The binding threshold of a Mie (6, 5) potential in three dimensions

(a) A particle in three dimensions has H = −∇² + V with V = gP and P = 1/r⁶ − 1/r⁵ (ħ²/2m = 1). Enclose the coupling g* > 0 above which it has a negative level with angular momentum ℓ = 1.
(b) As in (a), with ℓ = 2.
(c) As in (a), with ℓ = 3.

Bounds are rounded outwards (lower ones down, upper ones up). Gaps and percentages come from the rounded numbers as printed.

(a) Writing ψ = rYf(r), with Y a spherical harmonic, makes f a radial function in 5 dimensions, with ∇²f = f″ + 4f′/r and weight r⁴. For real W(r), integrating ‖f′ + Wf‖² by parts gives H = A†A + U, with A = d/dr + W and U = V + div W − W², where div W = W′ + 4W/r (it is enough to treat f that vanish near r = 0). As A†A ≥ 0, H ≥ inf U, and a number lies under U if the difference can be written with no negative term. If U ≥ 0 at some g, nothing binds there or at any smaller g.

At g = 36, W = 3/r − 3/r² has
  div W = 9/r² − 6/r³ and W² = 9/r² − 18/r³ + 9/r⁴
  r⁶U = 12r³ − 9r² − 36r + 36 = (r − 4/3)²(12r + 14) + 9(r − 10/9)² ≥ 0
so g* ≥ 36.

At g = 69, W = 7/(3r) + 10/(3r²) − 8/r³ has
  div W = 7/r² + 20/(3r³) − 8/r⁴ and W² = 49/(9r²) + 140/(9r³) − 236/(9r⁴) − 160/(3r⁵) + 64/r⁶
  r⁶U = 14r⁴/9 − 80r³/9 + 164r²/9 − 47r/3 + 5 = (r − 2)²[(14/9)(r − 6/7)² + 3/28] + r²/12 ≥ 0
so g* ≥ 69.

Take f = (1 − 2r)φ with φ = r⁴ e^(−4r). Averaging over the normalized φ², ⟨rⁿ⁺¹⟩/⟨rⁿ⟩ = (n + 13)/8, so ⟨1/r⁶⟩ = 4096/10395, ⟨1/r⁵⟩ = 512/1485, ⟨1/r⁴⟩ = 512/1485, ⟨1/r³⟩ = 64/165, ⟨1/r²⟩ = 16/33, ⟨1/r⟩ = 2/3, ⟨r⟩ = 13/8 and ⟨r²⟩ = 91/32. Then
  kinetic = ⟨64r² − 224r + 260 − 112/r + 16/r²⟩ = 182 − 364 + 260 − 224/3 + 256/33 = 122/11
  potential/g = ⟨−4/r³ + 8/r⁴ − 5/r⁵ + 1/r⁶⟩ = −256/165 + 4096/1485 − 512/297 + 4096/10395 = −256/2079
so it binds once g > (122/11)/(256/2079) = 11529/128, and g* ≤ 11529/128 < 90.1.

So 69.0 ≤ g* ≤ 90.1, a gap of 30% of g* itself. Numerically (uncertified) g* ≈ 71.06. On the same scale the lower bounds 36.0 and 69.0 miss it by 49% and 2.9%, and the upper by 27%.

(b) Writing ψ = r²Yf(r), with Y a spherical harmonic, makes f a radial function in 7 dimensions, with ∇²f = f″ + 6f′/r and weight r⁶. For real W(r), integrating ‖f′ + Wf‖² by parts gives H = A†A + U, with A = d/dr + W and U = V + div W − W², where div W = W′ + 6W/r (it is enough to treat f that vanish near r = 0).

At g = 66, W = 4/r − 3/r² has
  div W = 20/r² − 12/r³ and W² = 16/r² − 24/r³ + 9/r⁴
  r⁶U = 4r⁴ + 12r³ − 9r² − 66r + 66 = (r − 5/4)²(4r² + 22r + 317/8) + (1/8)(r − 21/4)² + 41/64 ≥ 0
so g* ≥ 66.

At g = 129, W = 13/(3r) + 4/r² − 32/(3r³) has
  div W = 65/(3r²) + 16/r³ − 32/r⁴ and W² = 169/(9r²) + 104/(3r³) − 688/(9r⁴) − 256/(3r⁵) + 1024/(9r⁶)
  r⁶U = 26r⁴/9 − 56r³/3 + 400r²/9 − 131r/3 + 137/9 = (r − 1)²[(26/9)(r − 29/13)² + 47/117] + (r − 2/3)² + r/9 ≥ 0
so g* ≥ 129.

Take f = (1 − 2r)φ with φ = r⁶ e^(−6r). Averaging over the normalized φ², ⟨rⁿ⁺¹⟩/⟨rⁿ⟩ = (n + 19)/12, so ⟨1/r⁶⟩ = 1728/7735, ⟨1/r⁵⟩ = 144/595, ⟨1/r⁴⟩ = 24/85, ⟨1/r³⟩ = 6/17, ⟨1/r²⟩ = 8/17, ⟨1/r⟩ = 2/3, ⟨r⟩ = 19/12 and ⟨r²⟩ = 95/36. Then
  kinetic = ⟨144r² − 480r + 544 − 240/r + 36/r²⟩ = 380 − 760 + 544 − 160 + 288/17 = 356/17
  potential/g = ⟨−4/r³ + 8/r⁴ − 5/r⁵ + 1/r⁶⟩ = −24/17 + 192/85 − 144/119 + 1728/7735 = −216/1547
so it binds once g > (356/17)/(216/1547) = 8099/54, and g* ≤ 8099/54 < 150.0.

So 129.0 ≤ g* ≤ 150.0, a gap of 16% of g* itself. Numerically (uncertified) g* ≈ 132.21. On the same scale the lower bounds 66.0 and 129.0 miss it by 50% and 2.4%, and the upper by 13%.

(c) Writing ψ = r³Yf(r), with Y a spherical harmonic, makes f a radial function in 9 dimensions, with ∇²f = f″ + 8f′/r and weight r⁸. For real W(r), integrating ‖f′ + Wf‖² by parts gives H = A†A + U, with A = d/dr + W and U = V + div W − W², where div W = W′ + 8W/r (it is enough to treat f that vanish near r = 0).

At g = 106, W = 7/(2r) has
  div W = 49/(2r²) and W² = 49/(4r²)
  r⁶U = 49r⁴/4 − 106r + 106 = (r − 4/3)²(49r²/4 + 98r/3 + 1039/18) + (137/18)(r − 2/3)² ≥ 0
so g* ≥ 106.

At g = 147, W = 7/r − 6/r² has
  div W = 49/r² − 36/r³ and W² = 49/r² − 84/r³ + 36/r⁴
  r⁶U = 48r³ − 36r² − 147r + 147 = (r − 5/4)²(48r + 36) + 48(r − 11/8)² ≥ 0
so g* ≥ 147.

At g = 206, W = 6/r + 5/r² − 13/r³ has
  div W = 42/r² + 30/r³ − 65/r⁴ and W² = 36/r² + 60/r³ − 131/r⁴ − 130/r⁵ + 169/r⁶
  r⁶U = 6r⁴ − 30r³ + 66r² − 76r + 37 = (r − 3/2)²[6(r − 1)² + 94/9] + r²/18 + r/3 ≥ 0
so g* ≥ 206.

Take f = (1 + r)φ with φ = r¹⁰ e^(−9r). Averaging over the normalized φ², ⟨rⁿ⁺¹⟩/⟨rⁿ⟩ = (n + 29)/18, so ⟨1/r⁶⟩ = 6561/52325, ⟨1/r⁵⟩ = 729/4550, ⟨1/r⁴⟩ = 486/2275, ⟨1/r³⟩ = 27/91, ⟨1/r²⟩ = 3/7, ⟨1/r⟩ = 9/14, ⟨r⟩ = 29/18 and ⟨r²⟩ = 145/54. Then
  kinetic = ⟨81r² − 36r − 176 + 40/r + 100/r²⟩ = 435/2 − 58 − 176 + 180/7 + 300/7 = 729/14
  potential/g = ⟨−1/r³ − 1/r⁴ + 1/r⁵ + 1/r⁶⟩ = −27/91 − 486/2275 + 729/4550 + 6561/52325 = −1809/8050
so it binds once g > (729/14)/(1809/8050) = 15525/67, and g* ≤ 15525/67 < 231.8.

So 206.0 ≤ g* ≤ 231.8, a gap of 12% of g* itself. Numerically (uncertified) g* ≈ 212.32. On the same scale the lower bounds 106.0, 147.0 and 206.0 miss it by 50%, 31% and 3.0%, and the upper by 9.2%.